The dipole moment μ_z of H₂AlSH from density matrices under an energy cap

H₂AlSH has a symmetric H₂Al–S unit in the yz plane, with z pointing from Al to S, and H′ turned about z by τ from the +y side. It has Al–H = 1.58 Å, Al–S = 2.20 Å, S–H′ = 1.35 Å, ∠HAlS = 118°, ∠AlSH′ = 95° and τ = 0°. Ĥ is the Coulomb Hamiltonian of 8 electrons (24 more are frozen) in 8 orbitals: 11a′² 12a′² 13a′² 3a″² of Hartree–Fock (RHF) in cc-pVDZ, and the lowest 4 of the 5 virtual combinations closest to the STO-3G space. Its rounded integrals define a finite-basis problem, not the continuum one. Energies are in mEh, with totals counted from E(RHF) = −641.228 Eh. The Fock levels are 11a′ −529 (47% on S), 12a′ −442 (63% on H), 13a′ −420 (63% on S), 3a″ −383 (94% on S), 4a″ 189 (94% on Al), 14a′ 304 (55% on Al), 15a′ 402 (47% on H′) and 16a′ 465 (71% on Al). Percentages are uncertified weights of orbitals on sets of like atoms and, below, of vectors in excitations i → a of the RHF determinant (only the largest are listed).

ψ is the lowest of 924 ¹A′ states (in Cs), and A is the dipole moment μ_z, Σqz over all charges q, about the centre of nuclear charge (in D). Operators are projected on these states. Enclose ⟨A⟩ in ψ by semidefinite programs over the 616 elements of the one- and two-electron density matrices, given the electron number N, the spin S and an upper bound U on the energy. Bounds are rounded outwards. Widths are taken from the printed bounds; other table entries, intermediate steps and diagnostics use unrounded values.

The one-electron matrix of A has the rounded eigenvalues −6.47, −4.84, −4.48, −1.04, 4.93, 5.26, 8.25, 8.85, and the frozen electrons add −1.68. Filling the unrounded ones from either end with 4 pairs gives A₋ = −35.4 ≤ A ≤ A₊ = 53. Shell by shell, RHF gives −1.680 (frozen electrons) − 2×0.878 (11a′) + 2×7.002 (12a′) − 2×1.333 (13a′) − 2×4.405 (3a″) ≈ −0.91. Every state has ⟨O†O⟩ ≥ 0 for O ~ aa (D), a†a† (Q) and a†a (G), and ⟨O†O + OO†⟩ ≥ 0 for aaa (T1). For O ~ a†a that keep its spin and spatial symmetry, the eigenstate ψ also obeys 16 Brillouin equations ⟨[Ĥ, O]⟩ = 0 (B) and, being the lowest, stability, ⟨[O†, [Ĥ, O]]⟩ ≥ 0 (St). So ⟨A⟩ lies between the extremes of A over all density matrices that pass these tests and have ⟨Ĥ⟩ ≤ U; no gap is needed. With U = −18.95, from full CI, verified dual solutions give these intervals, whose widths are in units of 0.172, the distance from RHF's −0.909 to the uncertified true −0.737:
conditions | largest block | seconds | energy ≥ | ⟨A⟩ | width
D and occupations ≤ 2 | 24 | 1.1 | −1667 | [−18.1, 29.3] | 280
DQ | 24 | 1.6 | −117 | [−3.8, 10.0] | 80
DQG | 40 | 4.2 | −23.4 | [−1.8, 0.5] | 13
DQG + B | 40 | 4.0 | −23.4 | [−0.97, −0.31] | 3.8
DQG + T1 | 94 | 16 | −20.2 | [−1.4, −0.1] | 7.6
DQG + T1 + B | 94 | 12 | −20.2 | [−0.89, −0.56] | 1.9

B removes 71% of the DQG width. It cannot raise the energy bound, since the relaxed set is closed under orbital rotations. T1 takes the distance from that bound to U from 4.45 to 1.25, for which a square-root law predicts a width of 2.3×√(1.25/4.45) ≈ 1.2; it is 1.3. Keeping occupations between 0 and 2, DQG + B gives [−1.05, −0.17] without D, [−1.04, −0.18] without Q and [−1.8, 9.7] without G.

On states of this N and S, with the squares O†O sorted by O's spin, the DQG certificates read, with rounded multipliers, A + 1.8 ⪰ 0.120(U − Ĥ) + squares, whose mean in ψ includes 65% from singlet G, 18% from triplet G and 7.6% from singlet D; and 0.5 − A ⪰ 0.130(U − Ĥ) + squares, whose mean in ψ includes 68% from singlet G, 16% from triplet G and 7.5% from singlet D. DQG's extreme one-electron density matrices (uncertified) differ most in:
element | of A | at the minimum | in ψ | at the maximum
13a′–14a′ | 3.01 | −0.079 | −0.001 | 0.074
3a″–4a″ | 2.04 | −0.026 | 0.035 | 0.125
12a′–14a′ | 1.12 | −0.029 | −0.002 | 0.024
13a′–16a′ | 1.51 | −0.025 | 0.007 | 0.028
The minimum has |⟨[Ĥ, O]⟩| = 96 for the rotation of 13a′ into 14a′, and a violated doublet T1 condition, led by a(11a′) a(11a′) a(15a′). The maximum has |⟨[Ĥ, O]⟩| = 96 for the rotation of 13a′ into 14a′, and a violated doublet T1 condition, led by a(11a′) a(11a′) a(15a′).

Looser caps give these intervals, beside the extremes over genuine states under the same cap:
cap U | all ¹A′ states (uncertified) | DQG | DQG + B | DQG + B + St
none | – | [−35.4, 53.0] | [−30.8, 51.2] | [−13.5, 23.9]
0 (RHF) | [−2.9, 1.6] | [−3.2, 2.0] | [−1.4, 0.4] | [−1.4, 0.4]
−18.4 (CISD) | [−1.12, −0.35] | [−1.9, 0.6] | [−0.98, −0.28] | [−0.98, −0.28]
−18.95 (full CI) | [−0.767, −0.706] | [−1.8, 0.5] | [−0.97, −0.31] | [−0.97, −0.31]

Under the RHF cap, DQG + B gives a narrower interval than perfect knowledge of which density matrices belong to states would. With no cap, B and St leave 42% of DQG's interval, and B alone 93%. The RHF value, −0.909, is first excluded by DQG + T1 + B, and that proves that correlation in this space raises ⟨A⟩ by 0.01 to 0.35 D. ⟨A⟩ is negative, as DQG + B is the first to prove.